Weighted clusters for the spin-1 bilinear-biquadratic model on the centred pyrochlore lattice, J = (1, 1), b = 1.5

Spins 1 sit on the infinite centred pyrochlore lattice (an extra site inside every tetrahedron). Its 3D cell has six sites (A1 to A4, B1, B2), and A2(0,1,0) is A2 shifted by (0,1,0) cells. Each cell's 20 bonds form two symmetry classes:
class 1, J₁ = 1: A1–A2, A1–A2(0,1,0), A1–A3, A1–A3(1,0,0), A1–A4, A1–A4(0,0,−1), A2–A3, A2–A3(1,−1,0), A2–A4, A2–A4(0,−1,−1), A3–A4, A3–A4(−1,0,−1) (making a connected net)
class 2, J₂ = 1: A1–B1, A1–B2, A2–B1(0,−1,0), A2–B2, A3–B1(−1,0,0), A3–B2, A4–B1(0,0,1), A4–B2 (spokes, making a connected net)
H = Σ J [Sᵢ·Sⱼ + b (Sᵢ·Sⱼ)²] counts each bond once, with b = 1.5 and ħ = 1. Bound the ground-state energy per site, e.

Bounds are rounded outwards (lower ones down, upper ones up). Gaps and percentages come from the printed numbers.

Let c₁, c₂ be the means of ⟨S·S⟩ over each class and q₁, q₂ those of ⟨(S·S)²⟩ over each class. Then e = 2c₁ + (4/3)c₂ + 3q₁ + 2q₂. One bond has S·S = −2, −1, 1 at total spin 0, 1, 2, with levels 4, 0.5, 2.5. Term by term, e ≥ (10/3) × 0.5 > 1.6666.

Any state bounds e from above. These repeat a unit along the given cell vectors, perhaps with commuting or disjoint gates on top, so that interval arithmetic can evaluate them on the infinite lattice.
optimized unit | repeated by | e ≤
six unentangled spins | (1,0,0) (0,1,0) (0,0,1) | 5.8334
two 9-site clusters | (1,1,3) (1,0,0) (0,1,0) | 5.3296
two 9-site clusters joined by five 3-site gates | (1,1,3) (1,0,0) (0,1,0) | 5.1717

For Anderson's cluster bound, spread one cell's total couplings, 12 for c₁, 8 for c₂, 18 for q₁ and 12 for q₂, over the matching terms in a cluster, to make an operator W. Averaged over its symmetry copies, ⟨W⟩ = 6e in the ground state, so e ≥ λ/6 for its lowest eigenvalue λ. The weights can be tuned, and other terms added with weights that cancel over equivalent places, since neither changes that average. These are six of 37 clusters tried with tuned weights, each the best trade-off of bound and simplicity in its size range, except V, picked as a weaker contrast:
I, B1 with three of its four neighbours: B1, A2(0,1,0), A3(1,0,0), A4(0,0,−1)
II, B1 with its four neighbours: B1, A1, A2(0,1,0), A3(1,0,0), A4(0,0,−1)
III, B1 with its four neighbours and one further site: B1, A1, B2, A2(0,1,0), A3(1,0,0), A4(0,0,−1)
IV, A1 with seven of its eight neighbours: A1, B1, A2(0,1,0), A3(1,0,0), A4(0,0,−1), B2, A3, A4
V, a class-1 tetrahedron with four of its 17 neighbours: A1, A2, A3, A4, B1, B1(−1,0,0), B1(0,−1,0), B1(0,0,1)
VI, A1 with its eight neighbours: A1, B1, B2, A2, A3, A4, A2(0,1,0), A3(1,0,0), A4(0,0,−1)

The table has certified lower bounds on e, with the number of free weights in brackets. The gap is from a row's best bound to the best trial state's energy, relative to 1.4950, that state's depth below the infinite-temperature energy 20/3.
cluster | sites | bonds by class | equal weights | tuned weights | added pair terms | added four-site terms | gap | seconds
I | 4 | 3+3 | 3.6666 | none free | none free | none free | 101% | <0.1
II | 5 | 6+4 | 4.6666 | none free | none free | none free | 34% | <0.1
III | 6 | 6+5 | 4.3666 | 4.6666 (6) | none free | 4.6666 (8) | 34% | 0.2
IV | 8 | 9+7 | 4.4694 | 4.7436 (18) | 4.7449 (24) | 4.7747 (93) | 27% | 6
V | 8 | 6+4 | 3.8850 | none free | none free | none free | 86% | 0.1
VI | 9 | 12+8 | 4.6666 | 4.8472 (4) | none free | not run | 22% | 1
On VI, tuned weights close 36% of the gap from 4.6666 and added pair terms none. The 6 sites of III beat the 8 of V by 0.7816.

Number the sites of VI from 1 to 9. Each row's terms share its weight evenly.
for | terms | equal weight | mean in a ground state of that W | tuned weight
c₁ | 1–4, 1–5, 1–6, 1–7, 1–8, 1–9 | 6 | −0.264 | 8.4
c₁ | 4–5, 4–6, 5–6, 7–8, 7–9, 8–9 | 6 | −0.473 | 3.6
c₂ | 1–2, 1–3 | 2 | −0.209 | 3.5
c₂ | 2–7, 2–8, 2–9, 3–4, 3–5, 3–6 | 6 | −0.527 | 4.5
q₁ | 1–4, 1–5, 1–6, 1–7, 1–8, 1–9 | 9 | 1.246 | 10.9
q₁ | 4–5, 4–6, 5–6, 7–8, 7–9, 8–9 | 9 | 1.176 | 7.1
q₂ | 1–2, 1–3 | 3 | 1.264 | 4.3
q₂ | 2–7, 2–8, 2–9, 3–4, 3–5, 3–6 | 9 | 1.158 | 7.7
Equal weights let c₂ be −0.527 on 2–7 but −0.209 on the equivalent 1–2. Tuning gives these two terms the weights 0.75 and 1.8, and both means become −0.488 in a mixture of the tuned W's lowest states. For total Sᶻ = 1, 2, 3, 4, 5, W's lowest levels are 29.0760, 29.0760, 29.0760, 29.8640, 30.6444, and no other sector goes below the least of them. With these rounded weights, interval Cholesky factorization proves W ≥ 29.0760, so e ≥ 4.8460. The table's 4.8472 comes from a separate certificate, with the weights tuned to seven decimals.

The best lower bound is the table's entry for VI with tuned weights, whose certificate isn't printed. So 4.8472 ≤ e ≤ 5.1717, which is 0.6617 to 0.9862 below the unentangled state's 5.8334.
uncertified mean | optimum of cluster VI | best trial state | difference × coefficient in e
c₁ | −0.2671 | −0.1605 | 0.2132
c₂ | −0.4880 | −0.4646 | 0.0312
q₁ | 1.2279 | 1.2599 | 0.0960
q₂ | 1.1743 | 1.1663 | −0.0160
The last column adds up to 0.3244, which differs from cluster VI's gap of 0.3245 owing to rounding.

Retuning cluster IV, without added terms, at other values of b gives these bounds, beside its uncertified means:
b | e ≥ | c₁ | c₂ | q₁ | q₂
0 | −1.5566 | −0.43 | −0.52 | 1.56 | 1.50
0.5 | 0.7197 | −0.35 | −0.46 | 1.24 | 1.19
1 | 2.7386 | −0.34 | −0.45 | 1.22 | 1.18
2 | 6.7450 | −0.33 | −0.44 | 1.21 | 1.18
2.5 | 8.7441 | −0.33 | −0.44 | 1.21 | 1.18
3.5 | 12.7316 | −0.31 | −0.40 | 1.20 | 1.18
Used as a trial state at another b, the original ground state has energy e + (2q₁ + (4/3)q₂)(b − 1.5), which can't be below that row's bound. Since e ≤ 5.1717, b = 3.5 gives 2q₁ + (4/3)q₂ ≥ (12.7316 − 5.1717)/2 ≥ 3.779 and b = 0.5 gives 2q₁ + (4/3)q₂ ≤ (0.7197 − 5.1717)/(−1) ≤ 4.452.